The low levels of He₂H₃⁶⁺ as a piece of the body-centred cubic lattice

Nuclei 1–5, of charges 2, 1, 1, 1, 2, are fixed at (0,0,2), (1,1,1), (2,2,0), (3,3,1) and (4,4,2), in units of 0.6/√3. An electron in ℝ³, at distances r₁, …, r₅ from them, has H = −½Δ − 2/r₁ − 1/r₂ − 1/r₃ − 1/r₄ − 2/r₅ in atomic units. Which levels lie below −3.125, and in what order?

Bounds are rounded outwards (lower ones down, upper ones up). Gaps come from the printed bounds.

The point group C₂v makes the sites within {1,5} and {2,4} equivalent. Its 4 symmetry sectors are named here by a function that belongs to each, about the centroid, (s) being the invariant one. The second level of (s) is called 2(s). One s orbital on each of the 5 sites spans 3×(s) and 2×(x+y), and the 15 p orbitals span 5×(s), 5×(x+y), 3×(x−y) and 2×(x²−y²).

The table gives the distances Rᵢⱼ and, from their unrounded values, the potential of the other charges Zⱼ and ⟨H⟩ (rounded up) in each nucleus's own 1s orbital.
site | to 1 | to 2 | to 3 | to 4 | to 5 | Σ Zⱼ/Rᵢⱼ | 1s energy
1 | 0 | 0.6 | 1.2 | 1.51 | 1.96 | 4.18 | −5.81
2 | 0.6 | 0 | 0.6 | 0.980 | 1.51 | 7.35 | −4.98
3 | 1.2 | 0.6 | 0 | 0.6 | 1.2 | 6.67 | −4.89

By Birman–Schwinger, the levels below −(2.5)²/2 are as many as the eigenvalues above 2.5 of Σ ZᵢPᵢₙ/n, where Zᵢ is site i's charge and Pᵢₙ projects on its shell n of Sturmians (hydrogen orbitals with exponent 2.5) in the inner product of −½Δ + 3.125. Past shell N, replacing 1/n by 0 can only lower that count, and by 1/(N+1) only raise it. The larger count is finite once 7/(N+1) < 2.5, from N = 2 on. Interval arithmetic gives these numbers of levels in each sector, and of states in all:
N | (s) | (x+y) | (x−y) | others | states | time
2 | 1–6 | 1–4 | 0–1 | 0–1 | 2–12 | 40 ms
3 | 2–4 | 1–2 | 1 | 0 | 4–7 | 50 ms
4 | 2–3 | 1 | 1 | 0 | 4–5 | 60 ms
6 | 3 | 1 | 1 | 0 | 5 | 90 ms
So exactly 5 states, not counting spin, lie below −3.125.

Moving the exponent from 2.5 until a count changes encloses each level E.
level | N=4 (0.2 s) | N=8 (0.5 s) | N=12 (5.1 s) | functions | last gap/(−E)
1(s) | [−7.11, −6.76] | [−7.022, −6.985] | [−7.013, −7.001] | 931 | 0.2%
2(s) | [−4.63, −3.96] | [−4.415, −4.335] | [−4.396, −4.370] | 931 | 0.6%
3(s) | [−3.58, −3.03] | [−3.474, −3.432] | [−3.464, −3.452] | 931 | 0.3%
1(x+y) | [−6.14, −5.34] | [−5.936, −5.845] | [−5.915, −5.886] | 889 | 0.5%
1(x−y) | [−3.72, −3.57] | [−3.6899, −3.6829] | [−3.6888, −3.6874] | 733 | 0.04%
Of 7 pairs of levels in different sectors, these columns order 6, 7 and 7. N = 12 proves 1(s) < 1(x+y) < 2(s) < 1(x−y) < 3(s).

The first excitation, to 1(x+y), costs between 1.08 and 1.13.

With all lengths times 2, N = 12 gives 1(s) in [−4.381, −4.333], 1(x+y) in [−4.249, −4.173], 2(s) in [−3.626, −3.563], 1(x−y) in [−2.5542, −2.5517] and 3(s) in [−2.618, −2.606]. So on the way 1(x−y) crosses 3(s).